Anticommutators of three-fermion operators for the Hubbard model on an infinite decorated chain of four sites per cell

The number of electrons is free. h is the hopping below for each spin, plus U(n↑ − ½)(n↓ − ½) on each site of one cell. H is the sum of h over all shifts of the site numbers by multiples of 4. Enclose the ground-state energy per cell, e₀, for
  (a) the hopping (−2c₁†c₄ − 4c₁†c₆ − 2c₂†c₃ − 2c₃†c₄ − 3c₃†c₇ − 2c₄†c₆ − 3c₄†c₇ + h.c.), with U = 8
  (b) the hopping (−3c₁†c₄ − 4c₁†c₆ − 4c₂†c₃ − 3c₃†c₄ − 3c₃†c₇ − 4c₄†c₆ − 4c₄†c₇ + h.c.), with U = 8
  (c) the hopping (−3c₁†c₄ − c₁†c₆ − 3c₂†c₃ − 3c₃†c₄ − c₃†c₇ − 2c₄†c₆ − 2c₄†c₇ + h.c.), with U = 24
  (d) the hopping (−4c₁†c₄ − 2c₁†c₆ − 3c₂†c₃ − 4c₃†c₄ − 3c₃†c₇ − 4c₄†c₆ − 3c₄†c₇ + h.c.), with U = 8

Bounds are rounded outwards (lower ones down, upper ones up). Percentages come from the rounded numbers as printed.

(a) For the annihilator χ of one site and spin, let ζ = 2n − 1 for the opposite spin there. Let η be (U/8)ζχ plus each neighbour's annihilator times a share of that bond's hopping. Then η†η + ηη† is the number r², the sum of the squared coefficients. With A = rχ + η and B = rχ − η, A†A + BB† = 2r(r + K), where K is the site's shares of the bonds plus half its interaction. So K ≥ −r. Take, for one translate of each site,
  at c₁, η = ζc₁ − c₄ − 2c₆, r² = 1 + 1 + 4 = 6
  at c₆, η = ζc₆ − 2c₁ − c₄ − c₇, r² = 1 + 4 + 1 + 1 = 7
  at c₇, η = ζc₇ − (3/2)c₃ − 2c₄ − c₆ − c₈ − (3/2)c₁₁, r² = 1 + 9/4 + 4 + 1 + 1 + 9/4 = 23/2
  at c₄, η = ζc₄ − c₁ − c₃ − c₆ − c₇, r² = 1 + 1 + 1 + 1 + 1 = 5
Each bond's two shares add up to its hopping, so H is the sum of the K over sites and spins, and e₀ ≥ −2(√6 + √7 + √46/2 + √5) = −2√5 − 2√6 − 2√7 − √46 ≥ −21.4450.

For an upper bound, use a product of dimers, between which hopping has mean 0. A dimer with hopping t and repulsions U and U′ has the ground-state energy −√(4t² + (U + U′)²/16), and a lone electron has −U/4. Take the dimers 1–6 and 4–7 in every cell. Then e₀ ≤ −√(64 + 16) − √(36 + 16) = −4√5 − 2√13 ≤ −16.1553.

Hence −21.4450 ≤ e₀ ≤ −16.1553, a gap of 65% of the trial energy's depth below the level of separate atoms (at −8).

(b) Take, for one translate of each site,
  at c₁, η = ζc₁ − c₄ − (3/2)c₆, r² = 1 + 1 + 9/4 = 17/4
  at c₆, η = ζc₆ − (5/2)c₁ − 2c₄ − 2c₇, r² = 1 + 25/4 + 4 + 4 = 61/4
  at c₇, η = ζc₇ − (3/2)c₃ − 2c₄ − 2c₆ − (3/2)c₈ − (3/2)c₁₁, r² = 1 + 9/4 + 4 + 4 + 9/4 + 9/4 = 63/4
  at c₄, η = ζc₄ − 2c₁ − (3/2)c₃ − 2c₆ − 2c₇, r² = 1 + 4 + 9/4 + 4 + 4 = 61/4
So e₀ ≥ −2(√17/2 + √61/2 + 3√7/2 + √61/2) = −3√7 − √17 − 2√61 ≥ −27.6809.

Take the dimers 1–6 and 4–7 in every cell. Then e₀ ≤ −√(64 + 16) − √(64 + 16) = −8√5 ≤ −17.8885.

Hence −27.6809 ≤ e₀ ≤ −17.8885, a gap of 99% of the trial energy's depth below the level of separate atoms (at −8).

(c) Take, for one translate of each site,
  at c₁, η = 3ζc₁ − (3/2)c₄ − (1/2)c₆, r² = 9 + 9/4 + 1/4 = 23/2
  at c₆, η = 3ζc₆ − (1/2)c₁ − c₄ − (3/2)c₇, r² = 9 + 1/4 + 1 + 9/4 = 25/2
  at c₇, η = 3ζc₇ − (1/2)c₃ − c₄ − (3/2)c₆ − (3/2)c₈ − (1/2)c₁₁, r² = 9 + 1/4 + 1 + 9/4 + 9/4 + 1/4 = 15
  at c₄, η = 3ζc₄ − (3/2)c₁ − (3/2)c₃ − c₆ − c₇, r² = 9 + 9/4 + 9/4 + 1 + 1 = 31/2
So e₀ ≥ −2(√46/2 + 5√2/2 + √15 + √62/2) = −5√2 − 2√15 − √46 − √62 ≥ −29.4734.

Take the dimers 1–4 and 2–3 in every cell. Then e₀ ≤ −√(36 + 144) − √(36 + 144) = −12√5 ≤ −26.8328.

Hence −29.4734 ≤ e₀ ≤ −26.8328, a gap of 93% of the trial energy's depth below the level of separate atoms (at −24).

(d) Take, for one translate of each site,
  at c₁, η = ζc₁ − c₄ − c₆, r² = 1 + 1 + 1 = 3
  at c₆, η = ζc₆ − c₁ − c₄ − c₇, r² = 1 + 1 + 1 + 1 = 4
  at c₇, η = ζc₇ − (3/2)c₃ − c₄ − 2c₆ − (3/2)c₈ − (3/2)c₁₁, r² = 1 + 9/4 + 1 + 4 + 9/4 + 9/4 = 51/4
  at c₄, η = ζc₄ − 3c₁ − (5/2)c₃ − 3c₆ − 2c₇, r² = 1 + 9 + 25/4 + 9 + 4 = 117/4
So e₀ ≥ −2(√3 + 2 + √51/2 + 3√13/2) = −4 − 2√3 − 3√13 − √51 ≥ −25.4222.

Take the dimers 1–4 and 2–3 in every cell. Then e₀ ≤ −√(64 + 16) − √(36 + 16) = −4√5 − 2√13 ≤ −16.1553.

Hence −25.4222 ≤ e₀ ≤ −16.1553, a gap of 114% of the trial energy's depth below the level of separate atoms (at −8).